H₄³⁺ as a zigzag, lowest π state: a lower bound from the local energy, built term by term

An electron moves around these fixed nuclei, with positions (x, y, z) in bohr:
  1: charge 1 at (4.5, 1.55, 0)
  2: charge 1 at (1.8, −0.9, 0)
  3: charge 1 at (−1.8, 0.9, 0)
  4: charge 1 at (−4.5, −1.55, 0)
E is the lowest level that is odd in z. In atomic units, without the constant repulsion between the nuclei, H = −∇²/2 + V, where V is the sum over the nuclei of −(charge)/(distance from the nucleus). The lowest such state is χ = z times a positive function, as it has no nodes beyond those that its symmetry forces. Since ∇²χ = 0, ∇²(χf) = χΔf, where Δf = ∇²f + 2∇χ·∇f/χ.
A variational calculation with many Gaussians gives E ≈ −0.7333 (computed). The task is to prove a lower bound without a basis set.

Terms that are alike share a coefficient, and are written as sums:
  Σ is over all the nuclei
  Σ_A is over nuclei 1 and 4
  Σ_B is over nuclei 2 and 3
  Σ_K is over the pairs (1, 2) and (4, 3), 3.6 apart
  Σ_L is over the pair (2, 3), 4.0 apart
Inside a sum, a is the electron's distance from the first nucleus and b from the second. So |∇a| = 1 and Δa = 4/a, and c = ∇a·∇b is the cosine of the angle between the directions to the two nuclei. Also r² = x² + y² + z².

The local energy of φ = χ exp(−S) is
  W = Hφ/φ = V + ΔS/2 − |∇S|²/2.
For any state ψ of this symmetry, integration by parts gives ⟨ψ|H − W|ψ⟩ = ∫|∇ψ − ψ∇φ/φ|²/2 ≥ 0, so E ≥ inf W (Barta's inequality). Here S must be finite inside the region. It may have cusps, but no kink across a surface, which would add a delta function to W. W is concave in the coefficients of S, so optimizing them is a convex problem with one constraint for each configuration, and only a few constraints are active. Adding a multiple of f to S changes W at the rate Δf/2 − ∇S·∇f. It can raise the best bound by at most its coefficient times the sum of these rates, weighted by the active constraints' Lagrange multipliers. Limits are for ε → 0⁺. Where W diverges, the constraint is that its leading coefficient is not negative, and the rates are those of that coefficient. The rates use the printed coefficients. Multipliers and optimized values are only computed. The multipliers add up to 1, apart from those where W diverges, and negligible ones are left out. “Proved” means that W ≥ the bound was verified for all configurations by interval arithmetic on boxes, with 1/r as a coordinate far away, and with each pole bounded through its coefficient. Proved bounds are rounded down, and the gaps and their percentages come from the bounds and E as printed.

Start with S = α Σ_A(a) + β Σ_B(a), a product of orbitals on all the nuclei. W's poles at the nuclei must not be negative, so α ≥ 1/2 and β ≥ 1/2. But far away all the ∇a are parallel, so |∇S|² tends to at least 4, and the best bound is only −2. S needs each cusp only near its own nucleus.

Each new term comes from a scan of simple ones, with additive constants sized from the variational calculation. Every candidate in turn is added, with all the coefficients roughly optimized, and one is picked by how close its bound comes to the computed E, with a penalty for a long formula. The other candidates shown are sampled afterwards, favouring those that gain, but leaving out any that beat it or nearly tie. Pairs of the candidates shown are tried too, though some may be skipped. A pair is kept only if it looks clearly better than those tried that include the term picked and have no tiny coefficient. The search also tries dropping a term that it added earlier, or changing any additive constant in it. These tries are reported only when they are adopted.

Round 1. About 140 candidates are tried for a term γf, including these:
  f = Σ_K(a/(a + b)), Δf = Σ_K(4/(a(a + b)) − 2(3 + c)/(a + b)² − 4a/(b(a + b)²) + 4a(1 + c)/(a + b)³).
  f = ln(0.5 Σ_A(exp(−0.4a)) + Σ_B(exp(−0.4a))).
  f = Σ_K(ln(2 + ab)), Δf = Σ_K(4a/(b(2 + ab)) + 4b/(a(2 + ab)) + 2c/(2 + ab) − a²/(2 + ab)² − b²/(2 + ab)² − 2abc/(2 + ab)²).
  f = Σ_K(ln(10 + ab)), Δf = Σ_K(4a/(b(10 + ab)) + 4b/(a(10 + ab)) + 2c/(10 + ab) − a²/(10 + ab)² − b²/(10 + ab)² − 2abc/(10 + ab)²).
With all the coefficients optimized again:
  f | best γ | bound
  Σ_K(a/(a + b)) | no gain (meaning under about 1% of what is left to gain)
  ln(0.5 Σ_A(exp(−0.4a)) + Σ_B(exp(−0.4a))) | −1.7 | −0.745
  Σ_K(ln(2 + ab)) | 1.5 | −0.869
  Σ_K(ln(10 + ab)) | 1.7 | −0.992
Keep ln(0.5 Σ_A(exp(−0.4a)) + Σ_B(exp(−0.4a))), so that S = α Σ_A(a) + β Σ_B(a) + γ ln(0.5 Σ_A(exp(−0.4a)) + Σ_B(exp(−0.4a))).
With γ = −1.7, β = 0.04 and α = 0.146, E ≥ −0.7459 is proved, which leaves a gap of 0.013 to the computed E.
At the optimum, the active constraints are:
  (1) (0, 0, 2.2), 3.0 from nuclei 2 and 3: multiplier 0.78
  (2) (−6.4, −1.1, 0), 2.0 from nucleus 4: multiplier 0.22

Round 2. About 130 candidates are tried for a term δf, including these:
  f = Σ_L((a − b)²/(a + b)²), Δf = Σ_L(8(a − b)/(a(a + b)²) − 8(a − b)/(b(a + b)²) + 4(1 − c)/(a + b)² − 8(a − b)²/(a(a + b)³) − 8(a − b)²/(b(a + b)³) + 12(1 + c)(a − b)²/(a + b)⁴).
  f = ln(Σ(exp(−0.6a))), for which, with m for the sum, ∇m = Σ((−0.6 exp(−0.6a))∇a), Δm = Σ((0.36 − 2.4/a) exp(−0.6a)) and Δf = Δm/m − |∇m|²/m².
  f = Σ_K(1/(a + b)), Δf = Σ_K(−4/(a(a + b)²) − 4/(b(a + b)²) + 4(1 + c)/(a + b)³).
  f = Σ_B(1/(2 + a²)), Δf = Σ_B(8a²/(2 + a²)³ − 10/(2 + a²)²).
  f = ln(Σ(1/(50 + a²))), for which, with m for the sum, ∇m = Σ((−2a/(50 + a²)²)∇a), Δm = Σ(8a²/(50 + a²)³ − 10/(50 + a²)²) and Δf = Δm/m − |∇m|²/m².
With all the coefficients optimized again:
  f | rates at (1), (2) | weighted sum | best δ | bound
  Σ_L((a − b)²/(a + b)²) | 0.051, 0.0078 | 0.041 | 0.041 | −0.7442
  ln(Σ(exp(−0.6a))) | −0.0073, 0.040 | 0.0031 | 0.26 | −0.7453
  Σ_K(1/(a + b)) | 0.0035, 0.026 | 0.0085 | 0.35 | −0.7428
  Σ_B(1/(2 + a²)) | 0.019, 0.014 | 0.018 | 0.21 | −0.7423
  ln(Σ(1/(50 + a²))) | −0.021, 0.046 | −0.0063 | −1.1 | −0.7403
Keep ln(Σ(1/(50 + a²))), so that S = α Σ_A(a) + β Σ_B(a) + γ ln(0.5 Σ_A(exp(−0.4a)) + Σ_B(exp(−0.4a))) + δ ln(Σ(1/(50 + a²))).
With δ = −1.1, γ = −1.64, β = 0.017 and α = 0.114, E ≥ −0.7406 is proved, which leaves a gap of 0.0073.
At the optimum, the active constraints are:
  (1) (0, 0, 2.83), 3.5 from nuclei 2 and 3: multiplier 0.92
  (2) (5.45, 1.57, 0), 0.95 from nucleus 1: multiplier 0.05
  (3) (−2, 1.2, 0), 0.36 from nucleus 3: multiplier 0.03

Round 3. About 120 candidates are tried for a term ηf, including these:
  f = Σ_B(√(20 + a²)), Δf = Σ_B(5/√(20 + a²) − a²/((20 + a²)√(20 + a²))).
  f = Σ_K((a − b)³), Δf = Σ_K(−12a²/b + 48a + 12b²/a − 48b − 12ac + 12bc).
  f = Σ_L((a − b)²/(a + b)²).
  f = Σ_K(ab/(a + b)), Δf = Σ_K(4a/(b(a + b)) + 4b/(a(a + b)) + 2c/(a + b) − 2a(3 + c)/(a + b)² − 2b(3 + c)/(a + b)² + 4ab(1 + c)/(a + b)³).
  f = z²/(20 + r²), Δf = 6/(20 + r²) − 18z²/(20 + r²)² + 8r²z²/(20 + r²)³.
One more from the sample is left out, because its weighted sum of rates is unreliable.
With all the coefficients optimized again:
  f | rates at (1), (2), (3) | weighted sum | best η | bound
  Σ_B(√(20 + a²)) | 0.084, −0.88, 0.38 | 0.045 | 0.049 | −0.7399
  Σ_K((a − b)³) | 6.0, 52, −130 | 4.2 | 0.00040 | −0.7387
  Σ_L((a − b)²/(a + b)²) | 0.028, 0.0086, −2.8 | −0.058 | no gain
  Σ_K(ab/(a + b)) | −0.057, 0.28, 3.7 | 0.073 | 0.033 | −0.7396
  z²/(20 + r²) | −0.079, 0.058, 0.12 | −0.066 | −0.056 | −0.7385
Keep z²/(20 + r²), so that S = α Σ_A(a) + β Σ_B(a) + γ ln(0.5 Σ_A(exp(−0.4a)) + Σ_B(exp(−0.4a))) + δ ln(Σ(1/(50 + a²))) + ηz²/(20 + r²).
With η = −0.06, δ = −1.2, γ = −1.72, β = 0.016 and α = 0.0936, E ≥ −0.7386 is proved, which leaves a gap of 0.0053.
At the optimum, the active constraints are:
  (1) (0.6, 0.5, 1.3), 2.3 from nucleus 2: multiplier 0.41
  (2) (−0.2, −0.1, 3.7), 4.2 from nucleus 3: multiplier 0.35
  (3) (−3.8, 3.2, 0), 3.0 from nucleus 3: multiplier 0.16
  (4) (5.5, 1.5, 0), 1.0 from nucleus 1: multiplier 0.08

Round 4. About 120 candidates are tried for a term ζf, including these:
  f = Σ_K(1/(a + b)).
  f = Σ_L(ln(a² + b²)), Δf = Σ_L(20/(a² + b²) − 4a²/(a² + b²)² − 4b²/(a² + b²)² − 8abc/(a² + b²)²).
  f = ln(2 Σ_A(exp(−a)) + Σ_B(exp(−a))).
  f = Σ_L(ab/(1 + a + b)), Δf = Σ_L(4a/(b(1 + a + b)) + 4b/(a(1 + a + b)) + 2c/(1 + a + b) − 2a(3 + c)/(1 + a + b)² − 2b(3 + c)/(1 + a + b)² + 4ab(1 + c)/(1 + a + b)³).
  f = z²/(2 + r²)², Δf = 6/(2 + r²)² − 36z²/(2 + r²)³ + 24r²z²/(2 + r²)⁴.
  f = Σ_L((a − b)⁴), Δf = Σ_L(16(a − b)³/a − 16(a − b)³/b + 24(1 − c)(a − b)²).
With all the coefficients optimized again:
  f | rates at (1), (2), (3), (4) | weighted sum | best ζ | bound
  Σ_K(1/(a + b)) | −0.015, 0.015, 0.021, 0.0084 | 0.0031 | 0.17 | −0.7380
  Σ_L(ln(a² + b²)) | 0.45, −0.15, −0.20, −0.22 | 0.082 | 0.027 | −0.7374
  ln(2 Σ_A(exp(−a)) + Σ_B(exp(−a))) | −0.15, 0.40, 0.34, −1.0 | 0.053 | 0.028 | −0.7374
  Σ_L(ab/(1 + a + b)) | 0.15, −0.15, −0.20, −0.28 | −0.045 | −0.043 | −0.7372
  z²/(2 + r²)² | −0.087, 0.0039, 0.0042, 0.0025 | −0.033 | no gain
  Σ_L((a − b)⁴) | 3.9, 0.090, −73, −13 | −11 | −0.000023 | −0.7383
Keep Σ_L(ab/(1 + a + b)), so that S = α Σ_A(a) + β Σ_B(a) + γ ln(0.5 Σ_A(exp(−0.4a)) + Σ_B(exp(−0.4a))) + δ ln(Σ(1/(50 + a²))) + ηz²/(20 + r²) + ζ Σ_L(ab/(1 + a + b)).
With ζ = −0.04, η = −0.06, δ = −1.3, γ = −1.737, β = 0.022 and α = 0.085, E ≥ −0.7374 is proved, which leaves a gap of 0.0041.
At the optimum, the active constraints are:
  (1) (0, 0, 3.9), 4.4 from nuclei 2 and 3: multiplier 0.42
  (2) (−1.3, −0.9, 1.1), 2.2 from nucleus 3: multiplier 0.34
  (3) (3.15, −2.15, 0), 1.8 from nucleus 2: multiplier 0.23
  (4) (5.2, 1.5, 0), 0.70 from nucleus 1: multiplier 0.01
  (5) (1.8 + ε, −0.9, 0), on nucleus 2: εW → 2β − 0.59γ + 1.6ζ − 1 (to three digits), multiplier 0.0043

Round 5. About 120 candidates are tried for a term κf, including these:
  f = xy/√(20 + r²), Δf = 3r²xy/((20 + r²)²√(20 + r²)) − 9xy/((20 + r²)√(20 + r²)).
  f = Σ_L(ab/(10 + a + b)), Δf = Σ_L(4a/(b(10 + a + b)) + 4b/(a(10 + a + b)) + 2c/(10 + a + b) − 2a(3 + c)/(10 + a + b)² − 2b(3 + c)/(10 + a + b)² + 4ab(1 + c)/(10 + a + b)³).
  f = xy/(2 + r²), Δf = 8r²xy/(2 + r²)³ − 18xy/(2 + r²)².
  f = z²/√(2 + r²), Δf = −9z²/((2 + r²)√(2 + r²)) + 3r²z²/((2 + r²)²√(2 + r²)) + 6/√(2 + r²).
  f = ln(2 Σ_A(exp(−a)) + Σ_B(exp(−a))).
  f = Σ_B(√(20 + a²)).
  f = ln(0.5 Σ_A(exp(−a)) + Σ_B(exp(−a))).
With all the coefficients optimized again:
  f | rates at (1), (2), (3), (4), (5) | weighted sum | best κ | bound
  xy/√(20 + r²) | 0, −0.14, 0.58, −0.29, 0 | 0.083 | 0.0065 | −0.7368
  Σ_L(ab/(10 + a + b)) | −0.102, 0.110, 0.0501, −0.187, 0.574 | 0.0067 | 0.026 | −0.7371
  xy/(2 + r²) | 0, −0.26, 0.18, −0.031, 0 | −0.047 | −0.021 | −0.7366
  z²/√(2 + r²) | −0.83, 0.67, 0.74, 0.54, 0 | 0.055 | 0.0024 | −0.7371
  ln(2 Σ_A(exp(−a)) + Σ_B(exp(−a))) | 0.43, −0.18, −0.094, −1.9, −1.9 | 0.071 | 0.026 | −0.7362
  Σ_B(√(20 + a²)) | −0.32, 0.58, −0.17, −0.77, 0 | 0.016 | 0.014 | −0.7370
  ln(0.5 Σ_A(exp(−a)) + Σ_B(exp(−a))) | 0.40, −0.22, −0.18, −1.8, −1.9 | 0.026 | 0.014 | −0.7369
Keep ln(2 Σ_A(exp(−a)) + Σ_B(exp(−a))), so that S = α Σ_A(a) + β Σ_B(a) + γ ln(0.5 Σ_A(exp(−0.4a)) + Σ_B(exp(−0.4a))) + δ ln(Σ(1/(50 + a²))) + ηz²/(20 + r²) + ζ Σ_L(ab/(1 + a + b)) + κ ln(2 Σ_A(exp(−a)) + Σ_B(exp(−a))).
With κ = 0.027, ζ = −0.04, η = −0.06, δ = −1.3, γ = −1.853, β = 0.011 and α = 0.0867, E ≥ −0.7363 is proved, which leaves a gap of 0.0030.
The search went further, but those steps are left out, as each gained little or was not proved.

In all, S = 0.0867 Σ_A(a) + 0.011 Σ_B(a) − 1.853 ln(0.5 Σ_A(exp(−0.4a)) + Σ_B(exp(−0.4a))) − 1.3 ln(Σ(1/(50 + a²))) − 0.06z²/(20 + r²) − 0.04 Σ_L(ab/(1 + a + b)) + 0.027 ln(2 Σ_A(exp(−a)) + Σ_B(exp(−a)))
gives E ≥ −0.7363. The gap is 0.41% of the binding energy, −E.